Choosing N-representability conditions beyond P, Q and G: 6 electrons in 6 orbitals of Co(CN)(CO) with its C2–N bond stretched to 1.60 Å

Co(CN)(CO), bent to 120°, with its C2–N bond stretched from 1.17 to 1.60 Å. We keep 6 electrons in 6 atom-centred combinations of ROHF/def2-SVP orbitals of the triplet, and freeze the other 48. They are 1 = sp(C2), 2 = p(C2), 3 = p(N), 4 = d(Co), 5 = d′(Co), 6 = s(Co).

H = Σ h_pq E_pq + ½ Σ (pq|rs)(E_pq E_rs − δ_qr E_ps), where E_pq = a_p†a_q + b_p†b_q, and a and b annihilate up and down electrons. Our bounds are for this finite model, defined by these rounded integrals, with h_pq = h_qp, (pq|rs) = (qp|rs) = (rs|pq) and all others zero. All energies are in millihartree.
h11 = −2652, h22 = −2153, h33 = −1392, h44 = −2479, h55 = −2536, h66 = −1545, h14 = 81, h16 = −246, h23 = −43, h25 = 39, h35 = −4, h46 = −77
(11|11) = 647, (11|22) = 528, (11|33) = 250, (11|44) = 333, (11|55) = 341, (11|66) = 267, (22|22) = 547, (22|33) = 296, (22|44) = 264, (22|55) = 269, (22|66) = 231, (33|33) = 701, (33|44) = 154, (33|55) = 153, (33|66) = 149, (44|44) = 876, (44|55) = 834, (44|66) = 371, (55|55) = 950, (55|66) = 376, (66|66) = 282
(12|12) = 87, (13|13) = 1, (14|14) = 4, (15|15) = 3, (16|16) = 10, (23|23) = 5, (24|24) = 1, (25|25) = 2, (26|26) = 8, (36|36) = 1, (45|45) = 40, (46|46) = 17, (56|56) = 7
(11|14) = −21, (11|16) = 22, (11|23) = −21, (11|25) = −10, (11|46) = 13, (22|14) = −15, (22|16) = 22, (22|23) = −16, (22|25) = −7, (22|35) = −1, (22|46) = 8, (33|14) = −5, (33|16) = 13, (33|23) = −22, (33|25) = −1, (33|35) = −3, (33|46) = 4, (44|16) = 6, (44|23) = −3, (44|25) = 18, (44|35) = 1, (44|46) = 65, (55|14) = −5, (55|16) = 5, (55|23) = −3, (55|25) = 22, (55|35) = 1, (55|46) = 55, (66|14) = 1, (66|16) = 3, (66|23) = −2, (66|25) = 3, (66|46) = 14
(12|13) = −8, (12|15) = −7, (12|24) = −4, (12|26) = 13, (12|36) = 3, (12|45) = 4, (12|56) = −3, (14|16) = −2, (14|23) = 1, (14|25) = 1, (14|46) = 1, (15|24) = 1, (15|26) = −3, (15|45) = −2, (16|25) = −2, (16|46) = 3, (24|26) = −1, (24|45) = 1, (24|56) = 1, (25|46) = 2, (26|36) = 1, (26|45) = 1, (26|56) = −1, (45|56) = 2

How cheaply can we bound the energy E of the lowest triplet to within 0.1? The variational 2-RDM (two-electron reduced density matrix) lower bound, or bootstrap, is a semidefinite program. Its unknowns are the one- and two-body moments (expectation values), and it minimizes ⟨H⟩ under conditions that the true state meets. The moments that it finds, the minimizer, need not be those of any state. They can be taken real, and averaged over spin rotations and the changes of orbitals' signs that leave H unchanged. For an open shell, averaging over rotations makes the program smaller but the bound weaker. We start with the sum rules ⟨N⟩ = 6, ⟨E_pq N⟩ = 6⟨E_pq⟩ and ⟨S²⟩ = 2, and with ⟨O†O⟩ ≥ 0 for every O that removes two electrons (the P condition), adds two (Q) or moves one (G). At each step we try further conditions, going on to larger ones, up to a limit, if none gains much. We shortlist them by their results, and from that list keep the cheapest that meets the target, or else the cheapest that gains at least three quarters as much as the best.

For orbital 1, say, α1 = a1†a1, β1 = b1†b1, α1′ = 1 − α1, n1 = E11, m1 = 2 − n1, q1 = n1 − 1, S1 is its spin, and z1, s1 and d1 project on zero, single and double occupation. A configuration lists the number of electrons in each orbital. The upper bound comes from a trial state, here the lowest triplet eigenvector, at −8726.014. Its main configurations, with their weights rounded down, are 211110 57.2%, 220110 15.4%, 111111 14.7%, 120111 5.5%, 202110 3.4%, 102111 0.60%. Numbers are computed in floating point unless they are called proved. Proved bounds are rounded outwards. Unproved energies and gains can be off by 1 in their last digit, as we round them so that they add up. Working uses the printed numbers, an expectation value given without working uses the unrounded moments, and a 0 may be a small number rounded.

Step 1. P, Q and G give −8728.650, which leaves a gap of 2.636. We show a few of the moments, rounded, in units of 10⁻⁴. We mostly pick ones that differ a lot from the trial state's, or that a test below depends on.
moment | meaning | trial state | minimizer
s2 | p(C2) singly occupied | 7343 | 7357
S2·S5 | spin correlation of p(C2) and d′(Co) | −444 | −1069
S3·S4 | spin correlation of p(N) and d(Co) | 235 | 671
S3·S5 | spin correlation of p(N) and d′(Co) | 411 | 649
S4·S6 | spin correlation of d(Co) and s(Co) | 8 | 23
E52 | an electron from p(C2) to d′(Co) | −1179 | −1514
E64 | an electron from d(Co) to s(Co) | −423 | −518
Against the trial state, the minimizer changes the terms of H that move no electrons by +1.45. Among the others, it saves most on moving an electron from p(C2) to d′(Co) (−3.67).

Erdahl's T1 condition is ⟨O†O + OO†⟩ ≥ 0 for any sum O of products of three annihilators. The three-body terms cancel. T2 is like T1, but for products of a creator followed by two annihilators. The negative eigenvalues of the whole T1 matrix, over spin orbitals, add up to −2121 in those units, with most weight on products of the orbitals 234 (29%), 235 (22%), 245 (5%) and 126 (4%). Those of T2 add up to −8182, led by 4†23 (8%), 5†23 (5%), 3†34 (5%) and 2†25 (5%).

To find the numbered tests, we scan thousands of simple inequalities at the minimizer, and pick a few that it breaks, favouring short ones with a large estimated gain.

(1) While d(Co) holds one electron, the other orbitals have spin ½ or 3/2, to make 1 in all. Then S4·S = ½(S² + S4² − (S − S4)²) is 1 or −½. So S4·S ≤ s4.
⟨S4·S⟩ = ⟨¾ s4 + S1·S4 + S2·S4 + S3·S4 + S4·S5 + S4·S6⟩ = ¾(9901) + (−74) + (−193) + 671 + 2416 + 23 ≈ 10269
⟨s4 − S4·S⟩ = 9901 − 10269 = −368, which is impossible. The trial state gives 1.5.

(2) W = 8 S2·S3 + 3 S2·S5 vanishes unless p(C2) has an unpaired electron. If only orbital 3 has one too, W ≥ −6, and if only 5 has, W ≥ −9/4. If both have, W is 11/4 in the quartet and −25/4 or ¾ in the doublets. So W ≥ −(25/4) s2.
⟨(25/4) s2 + 8 S2·S3 + 3 S2·S5⟩ = (25/4)(7357) + 8(−5409) + 3(−1069) ≈ −498, which is impossible. The trial state gives 1023.

Braces limit O to some orbitals. Three sets in braces give the orbitals for each of O's three factors. Doublet or quartet limits O to that spin. We can ask that a few orbitals have a positive reduced density matrix, with only the electron numbers and spins that the other orbitals can complete. Its higher moments are new unknowns, shared with any other condition on those orbitals.
A condition's cost is its number of Lagrange multipliers: one for an equation or inequality, and r(r + 1)/2 for each spin block with r rows, which makes 2034 for P, Q and G. Its least eigenvalue is that of its matrix at the current minimizer, in the moments' units, with a row for each distinct product of operators. Its gain is the rise in the bound when we add it and solve again. A density matrix has a row for each allowed state. Higher moments are chosen to make the least eigenvalue as large as possible, even where kept conditions share them.
To search for good orbitals for a type of condition, we estimate the gains of many choices, solve with up to three of the most promising, and list the best. Other candidates may just take the orbitals of a numbered test. In all we solve with 14 conditions, and list 7.
condition | cost | least eigenvalue | gain
(1) alone | 1 | – | 0.200
(1) for every choice of orbitals | 6 | – | 0.200
T2 on {2,3,5}†{3}{2,5} | 99 | −96 | 0.427
density matrix of {2,3,5} | 103 | −8.7 | 0.642
T1 on {1,2,3,5} | 220 | −115 | 0.779
quartet T2 on {2,3,5,6} | 300 | −137 | 0.591
T1 on {2,3}{1,2,3}{1,3,5,6} | 328 | −115 | 0.994
We keep T1 on {1,2,3,5}, and the gap falls to 1.857.

Step 2.
moment | meaning | trial state | minimizer
S1·S4 | spin correlation of sp(C2) and d(Co) | −8 | −48
S1·S6 | spin correlation of sp(C2) and s(Co) | −1582 | −1635
S2·S5 | spin correlation of p(C2) and d′(Co) | −444 | −652
S3·S5 | spin correlation of p(N) and d′(Co) | 411 | 581
E52 | an electron from p(C2) to d′(Co) | −1179 | −1352

The negative eigenvalues of T1 add up to −903, led by 234 (21%), 126 (8%), 156 (7%) and 146 (7%). Those of T2 add up to −3391, led by 4†23 (5%), 2†24 (4%), 4†16 (3%) and 2†34 (3%).

(3) An odd number of electrons in sp(C2), d(Co) and s(Co) leaves a net spin. With Y = m1 − q4 − n6 and T = S1 + S4 + S6, Y + 2Tz is odd, so its square is at least 1, and averaging over rotations gives 3Y² + 4T² ≥ 3.
⟨Y²⟩ = ⟨1 + m1 + n6 + 2 z1 − s4 + 2 d6 − 2 m1q4 − 2 m1n6 + 2 q4n6⟩ = 10000 + 2429 + 2356 + 2(88) − 9895 + 2(77) − 2(79) − 2(2503) + 2(−5) = 46
⟨T²⟩ = ⟨¾ s1 + ¾ s4 + ¾ s6 + 2 S1·S4 + 2 S1·S6 + 2 S4·S6⟩ = ¾(2252) + ¾(9895) + ¾(2201) + 2(−48) + 2(−1635) + 2(1) = 7397
⟨3Y² + 4T² − 3⟩ = 3(46) + 4(7397) − 30000 = −274, which is impossible. The trial state gives 73. Mixing in 274/347 ≈ 79% of the trial state would repair it, so alone it can close at most that much of the gap.

We solve with 14 conditions, and list 6.
condition | cost | least eigenvalue | gain
(3) alone | 1 | – | 0.035
density matrix of {1,4,6} | 103 | −1.1 | 0.207
T1 on {1,6}{4,6}{2,3,5} | 276 | −15 | 0.400
T2 on {1,4,6}†{2,3}{3,5} | 276 | −73 | 0.307
quartet T2 on {1,2,4,6} | 300 | −16 | 0.295
quartet T2 on {2,3,5,6} | 300 | −12 | 0.093
The last addition has cut the gain of quartet T2 on {2,3,5,6} from 0.591 to 0.093. We keep T1 on {1,6}{4,6}{2,3,5}, and the gap falls to 1.457.

Step 3.
moment | meaning | trial state | minimizer
S2·S5 | spin correlation of p(C2) and d′(Co) | −444 | −598
S3·S5 | spin correlation of p(N) and d′(Co) | 411 | 539
E52 | an electron from p(C2) to d′(Co) | −1179 | −1319
E64 | an electron from d(Co) to s(Co) | −423 | −492
E62E13 | electrons from p(C2) to s(Co) and from p(N) to sp(C2) | 85 | 161

The negative eigenvalues of T1 add up to −462, led by 234 (17%), 235 (7%), 245 (7%) and 345 (6%). Those of T2 add up to −1854, led by 4†23 (4%), 5†23 (3%), 5†24 (3%) and 2†24 (3%).

(4) This tests the amplitude for moving an electron from sp(C2) to d(Co) with the T1 operators u = a2a3a5, v = a1a5a6 and w = a4a5a6, writing (u,v) for ⟨u†v + vu†⟩.
(u,u) = ⟨α2α3α5 + α2′α3′α5′⟩ = ⟨¼ + ¼ q2q3 + ¼ q2q5 + ¼ q3q5 + ⅓ S2·S3 + ⅓ S2·S5 + ⅓ S3·S5⟩ = 2500 + ¼(−2547) + ¼(−113) + ¼(−34) + ⅓(−5420) + ⅓(−598) + ⅓(539) ≈ 0.2
(v,v) = ⟨α1α5α6 + α1′α5′α6′⟩ = ⟨¼ m1 + ¼ n6 − ¼ m1q5 − ¼ m1n6 + ¼ q5n6 + ⅓ S1·S5 + ⅓ S1·S6 + ⅓ S5·S6⟩ = ¼(2413) + ¼(2352) − ¼(−6) − ¼(2502) + ¼(−2) + ⅓(−14) + ⅓(−1613) + ⅓(23) ≈ 32
(w,w) = ⟨α4α5α6 + α4′α5′α6′⟩ = ⟨¼ − ¼ q4 − ¼ q5 + ¼ q4q5 + ¼ q4n6 + ¼ q5n6 + ⅓ S4·S5 + ⅓ S4·S6 + ⅓ S5·S6⟩ = 2500 − ¼(76) − ¼(79) + ¼(−13) + ¼(−13) + ¼(−2) + ⅓(2431) + ⅓(28) + ⅓(23) ≈ 3282
(u,v) = ⟨−a1†a6†a3a2⟩ = ⟨−⅙ E12E63 + ⅙ E62E13⟩ = −⅙(120) + ⅙(161) ≈ 6.8
(u,w) = ⟨−a4†a6†a3a2⟩ = ⟨−⅙ E42E63 + ⅙ E62E43⟩ = −⅙(−10) + ⅙(4) ≈ 2.3
(v,w) = ⟨−a4†a1 + a4†a1α5 + a4†a1α6⟩ = ⟨−⅓ E41 + ⅙ E41q5 + ⅙ E41n6 − ⅙ E51E45 − ⅙ E61E46⟩ = −⅓(−788) + ⅙(53) + ⅙(−32) − ⅙(−81) − ⅙(−207) ≈ 314
For O = 13u − 11v + w, (O,O) = 169(0.2) + 121(32) + 3282 − 286(6.8) + 26(2.3) − 22(314) ≈ −1605, which is impossible. The trial state gives 463. So alone it can close at most 1605/2068 ≈ 78% of the gap.

We solve with 18 conditions, and list 10.
condition | cost | least eigenvalue | gain
(4) alone | 1 | – | 0.070
(4) with any coefficients | 6 | −5.5 | 0.079
T2 on {1,4}†{3}{2,3,5} | 65 | −26 | 0.048
density matrix of {2,3,5} | 103 | −0.79 | 0.090
T1 on {1,2,4,6} | 220 | −8.0 | 0.023
T2 on {1,4,6}†{2,3}{3,5} | 276 | −43 | 0.186
quartet T2 on {1,2,3,5} | 300 | −9.6 | 0.059
density matrices of {1,4,5}, {1,4,6} and {2,3,5} | 309 | −0.79 | 0.146
T2 on {1,3,4,5,6}†{2,5}{3,5} | 750 | −40 | 0.167
T1 on {3,6}{2,3,5}{1,2,3,4,5} | 808 | −42 | 0.393
We keep T1 on {3,6}{2,3,5}{1,2,3,4,5}, and the gap falls to 1.064.

Step 4.
moment | meaning | trial state | minimizer
q4n6 | excess electrons in d(Co) times electrons in s(Co) | 5 | −16
S2·S5 | spin correlation of p(C2) and d′(Co) | −444 | −565
S3·S5 | spin correlation of p(N) and d′(Co) | 411 | 512
E52 | an electron from p(C2) to d′(Co) | −1179 | −1298
E14E64 | electrons from d(Co) to sp(C2) and from d(Co) to s(Co) | 9 | 2
Against the trial state, the minimizer changes the terms of H that move no electrons by +0.52. Among the others, it saves most on moving an electron from p(C2) to d′(Co) (−1.30), then an electron from d(Co) to s(Co) (−0.56).

The negative eigenvalues of T1 add up to −302, led by 234 (13%), 244 (6%), 345 (5%) and 146 (5%). Those of T2 add up to −1138, led by 4†23 (4%), 2†16 (4%), 5†23 (3%) and 4†16 (3%).

(5) This tests the amplitude for moving an electron from sp(C2) to d(Co) with the T1 operators u = a4b4a6, v = a1a6b6, w = a1a4b4 and x = a4a6b6.
(u,u) = ⟨α4β4α6 + α4′β4′α6′⟩ = ⟨½ − ½ q4 − ½ s4 + ½ q4n6⟩ = 1
(v,v) = ⟨α1α6β6 + α1′α6′β6′⟩ = ⟨½ m1 + d6 − ½ m1n6⟩ = 37
(w,w) = ⟨α1α4β4 + α1′α4′β4′⟩ = ⟨½ + ½ q4 − ½ s4 − ½ m1q4⟩ = 47
(x,x) = ⟨α4α6β6 + α4′α6′β6′⟩ = ⟨½ − ½ q4 − ½ n6 + d6 + ½ q4n6⟩ = 3865
(u,v) = ⟨−a1†b6†b4a4⟩ = ⟨−½ E14E64⟩ = −1
(u,w) = ⟨−a6†a1 + a6†a1α4 + a6†a1β4⟩ = ⟨½ E61q4⟩ = 17
(u,x) = ⟨b6†b4 − b6†b4α4 − b6†b4α6⟩ = ⟨−½ E64n6 + ½ E64m4⟩ = −60
(v,w) = ⟨a6†b6†b4a4⟩ = ⟨½ E64²⟩ = 6
(v,x) = ⟨−a4†a1 + a4†a1α6 + a4†a1β6⟩ = ⟨−½ E41 + ½ E41n6⟩ = 381
(w,x) = ⟨−a6†b6†b4a1⟩ = ⟨−½ E61E64⟩ = 90
For O = 12u − 8v − 4w + x, (O,O) = 144(1) + 64(37) + 16(47) + 3865 − 192(−1) − 96(17) + 24(−60) + 64(6) − 16(381) − 8(90) = −2183, which is impossible. The trial state gives 304.

T2′ extends T2 by letting each of its two squares add its own single annihilators, on any of the same orbitals, to O.
We solve with 25 conditions, and list 12. From a long list like this one we also drop some at random, but never the best of all.
condition | cost | least eigenvalue | gain
T1 on {1,4}{4,6}{4,6} | 22 | −11 | 0.079
density matrix of {1,4,6} | 103 | −1.2 | 0.130
T2 on {1,4,6}†{2,3}{3,5} | 276 | −15 | 0.033
quartet T2 on {1,2,4,6} | 300 | −5.0 | 0.070
density matrix of {1,2,4,6} | 813 | −0.37 | 0.277
T2′ on {1,4,6}†{2,3,5}{2,3,5} | 825 | −40 | 0.208
T1 on {1,3,4,5,6} | 875 | −13 | 0.128
T1 on {1,2,4,5,6} | 875 | −13 | 0.185
all of T1 | 2695 | −39 | 0.560
T2′ on {1,2,4,6} | 2928 | −19 | 0.181
quartet T2 | 4095 | −7.5 | 0.236
T2′ on {1,3,4,5,6}†{2,3,5,6}{2,3,5,6} | 4743 | −40 | 0.383
We keep all of T1, and the gap falls to 0.504.

Step 5.
moment | meaning | trial state | minimizer
S1·S5 | spin correlation of sp(C2) and d′(Co) | 1 | −14
S2·S5 | spin correlation of p(C2) and d′(Co) | −444 | −485
S3·S5 | spin correlation of p(N) and d′(Co) | 411 | 446
E52 | an electron from p(C2) to d′(Co) | −1179 | −1236
E64 | an electron from d(Co) to s(Co) | −423 | −455

The negative eigenvalues of T2 add up to −134, led by 1†12 (6%), 1†16 (6%), 5†23 (5%) and 1†13 (5%).

condition | cost | least eigenvalue | gain
quartet T2 | 4095 | −1.9 | 0.020
T2′ on {1,3,4,5,6}†{2,3,5,6}{2,3,5,6} | 4743 | −3.3 | 0.041
T2 on {1,4,5,6}†{1,2,3,5}{2,3,5,6} | 5098 | −3.5 | 0.019
T2 on {1,2,3,4,5,6}†{1,2,3,5}{2,3,5,6} | 11421 | −4.5 | 0.063
all of T2 | 27531 | −5.7 | 0.269
all of T2′ | 30201 | −11 | 0.424
We keep all of T2′, and the gap falls to 0.080.

These five additions cost 34200, and meet the target. Leaving out each addition in turn would lose 0.000, 0.000, 0.000, 0.008 and 0.424. So all of T1, the costliest that the target can spare, could now be dropped, which would save 2695 and leave a gap of 0.088. For comparison, P, Q and G would leave 0.504 with all of T1 at a cost of 2695, or 0.088 with all of T2′ at a cost of 30201.

For the member of the multiplet with Sz = S, which S₊ annihilates, instead of the average over rotations, P, Q and G alone would cost 5772 and leave an energy gap of 0.824.

For the conditions that we kept, the Lagrange multipliers write H as a constant plus terms with nonnegative expectation values (a sum-of-squares certificate, too long to print). Rounding them and the trial state, checking in exact arithmetic and rounding the result outwards proves −8726.094 ≤ E ≤ −8726.013.
Evaluating the certificate in the trial state shows where the remaining gap is, rounded so as to add up: 0.004 in P, 0.007 in Q, 0.002 in G, 0.007 in all of T1 and 0.060 in all of T2′. The other conditions have under 0.001 each.